A local energy with a node for a linear-plus-quartic potential in two dimensions

(a) A particle in two dimensions has H = −∇² + V with V = r⁴/2 + r/2 (ħ²/2m = 1). E₀ < E₁ < … are its levels with angular momentum ℓ = 2. Bound the excited level E₁.
(b) As in (a), with V = r⁴/2 + 9r.

Bounds are rounded outwards (lower ones down, upper ones up). Gaps and percentages come from the rounded numbers as printed.

(a) Writing ψ = r²e^(2iθ)f(r) makes f a radial function in 6 dimensions, with ∇²f = f″ + 5f′/r and weight r⁵.

Let ξ = P exp(−∫W dr) have one node. States that vanish at ξ's node form a subspace of codimension one, on which Barta's argument works on each side, so E₁ ≥ inf U with U = Hξ/ξ = V + div W − W² + (2WP′ − ∇²P)/P and div W = W′ + 5W/r. W is chosen to cancel the pole, and primes mean d/dr.

Take P = r − 5/4 and W = 8r/5. Then
  2WP′ − ∇²P = 16r/5 − 5/r = (16/5 + 4/r)(r − 5/4)
  V + div W − W² = r⁴/2 − 64r²/25 + r/2 + 48/5
  U = r⁴/2 − 64r²/25 + r/2 + 64/5 + 4/r
  r(U − 51/4) = r⁵/2 − 64r³/25 + r²/2 + r/20 + 4 = r(r − 5/3)²(r²/2 + 5r/3 + 241/150) + (331/270)(r − 9/5)² + r/2700 + 7/250 ≥ 0
so E₁ ≥ 51/4 = 12.75.

Upper bound. The eigenvalues of H on any two-dimensional subspace, its Ritz values, lie above E₀ and E₁ in turn. Take φ = r⁵ e^(−6r) and the orthogonal χ = (r − 4/3)φ. Matrix elements are taken as (g, Hh) = ∫(g′h′ + Vgh). Averaging over the normalized φ², ⟨rⁿ⁺¹⟩/⟨rⁿ⟩ = (n + 16)/12, so ⟨1/r²⟩ = 24/35, ⟨1/r⟩ = 4/5, ⟨r⟩ = 4/3, ⟨r²⟩ = 17/9, ⟨r³⟩ = 17/6, ⟨r⁴⟩ = 323/72, ⟨r⁵⟩ = 1615/216 and ⟨r⁶⟩ = 11305/864. Then
  (φ, Hφ) = ⟨r⁴/2 + r/2 + 36 − 60/r + 25/r²⟩ = 323/144 + 2/3 + 36 − 48 + 120/7 = 8117/1008
  (φ, Hχ) = ⟨r⁵/2 − 2r⁴/3 + r²/2 + 106r/3 − 114 + 110/r − 100/(3r²)⟩ = 1615/432 − 323/108 + 17/18 + 424/9 − 114 + 88 − 160/7 = −163/3024
  (χ, Hχ) = ⟨r⁶/2 − 4r⁵/3 + 8r⁴/9 + r³/2 + 104r²/3 − 1504r/9 + 276 − 560/(3r) + 400/(9r²)⟩ = 11305/1728 − 1615/162 + 323/81 + 17/12 + 1768/27 − 6016/27 + 276 − 448/3 + 640/21 = 7205/4032
  ‖χ‖² = ⟨r² − 8r/3 + 16/9⟩ = 17/9 − 32/9 + 16/9 = 1/9
The Ritz values solve (E − 8117/1008)(E − 7205/448) = 26569/1016064, so E₀ ≤ 97313/8064 − √((32377/8064)² + 26569/1016064) < 8.05 and E₁ ≤ 97313/8064 + √((32377/8064)² + 26569/1016064) < 16.09.

So 12.75 ≤ E₁ ≤ 16.09, a gap of 44% of the spacing E₁ − E₀ (7.52). Numerically (uncertified) E₁ ≈ 15.273. On the same scale the lower bound misses it by 34%, and the upper by 11%.

(b) Take P = r − 9/8 and W = 160r/81. Then
  2WP′ − ∇²P = 320r/81 − 5/r = (320/81 + 40/(9r))(r − 9/8)
  V + div W − W² = r⁴/2 − 25600r²/6561 + 9r + 320/27
  U = r⁴/2 − 25600r²/6561 + 9r + 1280/81 + 40/(9r)
  r(U − 643/25) = r⁵/2 − 25600r³/6561 + 9r² − 20083r/2025 + 40/9 = (r − 6/5)²[(r − 1)²(r/2 + 11/5) + 31447r/14580 + 359/405] + 851r³/656100 + 62r²/30375 ≥ 0
so E₁ ≥ 643/25 = 25.72.

Upper bound. Take φ = r⁴ e^(−6r) and the orthogonal χ = (r − 7/6)φ. Averaging over the normalized φ², ⟨rⁿ⁺¹⟩/⟨rⁿ⟩ = (n + 14)/12, so ⟨1/r²⟩ = 12/13, ⟨1/r⟩ = 12/13, ⟨r⟩ = 7/6, ⟨r²⟩ = 35/24, ⟨r³⟩ = 35/18, ⟨r⁴⟩ = 595/216, ⟨r⁵⟩ = 595/144 and ⟨r⁶⟩ = 11305/1728. Then
  (φ, Hφ) = ⟨r⁴/2 + 9r + 36 − 48/r + 16/r²⟩ = 595/432 + 21/2 + 36 − 576/13 + 192/13 = 102991/5616
  (φ, Hχ) = ⟨r⁵/2 − 7r⁴/12 + 9r² + 51r/2 − 96 + 76/r − 56/(3r²)⟩ = 595/288 − 4165/2592 + 105/8 + 119/4 − 96 + 912/13 − 224/13 = 4333/16848
  (χ, Hχ) = ⟨r⁶/2 − 7r⁵/6 + 49r⁴/72 + 9r³ + 15r² − 527r/4 + 200 − 112/r + 196/(9r²)⟩ = 11305/3456 − 4165/864 + 29155/15552 + 35/2 + 175/8 − 3689/24 + 200 − 1344/13 + 784/39 = 1095719/404352
  ‖χ‖² = ⟨r² − 7r/3 + 49/36⟩ = 35/24 − 49/18 + 49/36 = 7/72
The Ritz values solve (E − 102991/5616)(E − 1095719/39312) = 2682127/3942432, so E₀ ≤ 37847/1638 − √((187391/39312)² + 2682127/3942432) < 18.27 and E₁ ≤ 37847/1638 + √((187391/39312)² + 2682127/3942432) < 27.95.

So 25.72 ≤ E₁ ≤ 27.95, a gap of 24% of the spacing E₁ − E₀ (9.30). Numerically (uncertified) E₁ ≈ 27.189. On the same scale the lower bound misses it by 16%, and the upper by 8.2%.